38 particles with the Coulomb repulsion 1/r in a periodic 3D cell

38 identical classical particles lie in a periodic cell of volume 38, which is the primitive cell of a bcc lattice. They and their images interact by v(r) = 1/r, in a uniform neutralizing background. Enclose e₀, the least value of the energy per particle e.

Bounds are rounded outwards (lower ones down, upper ones up) after allowing for numerical error, which can move even a round value. Gaps come from the printed bounds.

The edges are 3.668, 3.668, 3.668, and the wave exp(2πik·x) with indices (n₁ n₂ n₃) has k² = q/8.971, where q = n₁² + n₂² + n₃² + n₁n₂ + n₁n₃ + n₂n₃. Take Ewald's split v = s + w with s = erfc(√π r)/r, and let a hat denote the Fourier transform. Then e = b + ½ Σ s(r) + ½ Σ m ŵ(k). The first sum is over a particle's partners and images, averaged over particles, and the second over k ≠ 0, with m = |Σ exp(2πik·x)|²/1444. The constant is b = [−ŝ(0) − w(0)]/2 = −1.5. Both sums are nonnegative, so e₀ ≥ −1.5001.

A Bravais lattice fits if its reciprocal basis has integer indices with determinant ±38. The best found are:
basis | q | first three r (partners) | ½ Σ s | ½ Σ m ŵ | e, at most
(3 1 −1) (3 −3 1) (2 1 −4) | 10, 10, 11 | 1.022 (2), 1.081 (2), 1.142 (2) | 0.02829 | 0.03117 | −1.44054
(2 −3 −1) (2 1 1) (1 1 −4) | 9, 11, 11 | 1.016 (2), 1.038 (2), 1.119 (2) | 0.029842 | 0.032954 | −1.43720
(2 −3 2) (1 −3 −1) (4 −1 −2) | 9, 10, 11 | 1.003 (2), 1.016 (2), 1.12 (2) | 0.0317 | 0.0347 | −1.4336
(2 −1 −3) (1 3 −1) (3 −1 1) | 9, 10, 10 | 1.022 (2), 1.034 (2), 1.052 (2) | 0.03228 | 0.03615 | −1.4315
The best of 304 numerical descents is lower by 9×10⁻⁵. A particle's nearest partners average 9.05 at 1.05–1.15, 2.32 at 1.17–1.20, 0.11 at 1.22, 0.42 at 1.28–1.29, 0.21 at 1.33 and 0.21 at 1.37, and its verified energy gives e₀ ≤ −1.44063.

Following Delsarte and Yudin, move a function g(x) = Σ g_k cos(2πk·x)/38 from the first sum to the second. Both stay nonnegative if g lies below s summed over images and g_k ≥ −ŵ(k), and the bound rises by [g₀ − g(0)]/2. Linear programs find g, and Taylor bounds on boxes prove the inequality. Gaps are relative to the 0.0594 between b and the upper bound. Unused waves have g_k = 0, so their ½ Σ m ŵ is dropped, which is listed for the best trial on the same scale. The relaxed (dual) optimum can give an unused wave an impossible m ≤ −0.002, and the first with k² < 5.5 is named.
q up to | waves | lower bound | gap | dropped | violated | seconds
3 | 42 | −1.4943 | 90% | 53% | m(2 0 0) = −0.29 | 0.2
6 | 86 | −1.4811 | 68% | 51% | m(3 0 −1) = −0.091 | 0.3
10 | 200 | −1.4754 | 59% | 40% | m(4 1 −2) = −0.048 | 0.3
21 | 602 | −1.44686 | 10% | under 0.1% | m(5 1 −3) = −0.13 | 0.8
32 | 1060 | −1.44616 | 9.3% | under 0.1% | m(5 3 −3) = −0.015 | 3.2
43 | 1720 | −1.44609 | 9.2% | under 0.1% | m(6 3 −3) = −0.0072 | 5.1
So −1.44609 ≤ e₀ ≤ −1.44063.

Some waves of the best certificate, with m averaged over those related by symmetry (uncertified; 0 means zero within the solvers' tolerance):
indices | number | q | k | ŵ | ŵ + g_k | m, relaxed | m, trial
(1 0 0) | 12 | 1 | 0.334 | 2.01 | 2.01 | 0 | 7×10⁻⁶
(1 1 −1) | 6 | 2 | 0.472 | 0.709 | 0.691 | 0 | 5×10⁻⁶
(2 0 −1) | 24 | 3 | 0.578 | 0.333 | 0.309 | 0 | 4×10⁻⁵
(2 0 0) | 12 | 4 | 0.668 | 0.176 | 0.151 | 0 | 0.0002
(2 1 −1) | 24 | 5 | 0.747 | 0.0992 | 0.0742 | 0 | 0.0003
(3 −1 −1) | 8 | 6 | 0.818 | 0.0582 | 0.0343 | 0 | 0.0031
(3 0 −1) | 48 | 7 | 0.883 | 0.0352 | 0.0162 | 0 | 0.0028
(2 2 −2) | 6 | 8 | 0.944 | 0.0217 | 0.0051 | 0 | 0.0003
(3 0 0) | 12 | 9 | 1.002 | 0.0136 | 0.0023 | 0 | 0.0023
(3 1 −2) | 24 | 9 | 1.002 | 0.0136 | 0.0014 | 0 | 0.013
(3 1 −1) | 24 | 10 | 1.056 | 0.00861 | 0 | 0.052 | 0.017
(4 −1 −1) | 24 | 11 | 1.107 | 0.00551 | 0 | 0.19 | 0.25
(4 0 −2) | 24 | 12 | 1.157 | 0.00356 | 0 | 0.13 | 0.034
(3 2 −2) | 24 | 13 | 1.204 | 0.00232 | 0 | 0.17 | 0.16
(4 0 −1) | 48 | 13 | 1.204 | 0.00232 | 0 | 0.010 | 0.010
(4 1 −2) | 48 | 15 | 1.293 | 0.000996 | 0.00057 | 0 | 0.0052
Over all waves, and from unrounded values, the trial's ½ Σ (ŵ + g_k) m is 63% of the gap, with 20% from (3 0 −1), and its pairs' s − g is the rest.

The infinite bcc crystal has e = −1.44423. That lies within the enclosure, so no frustration is proved.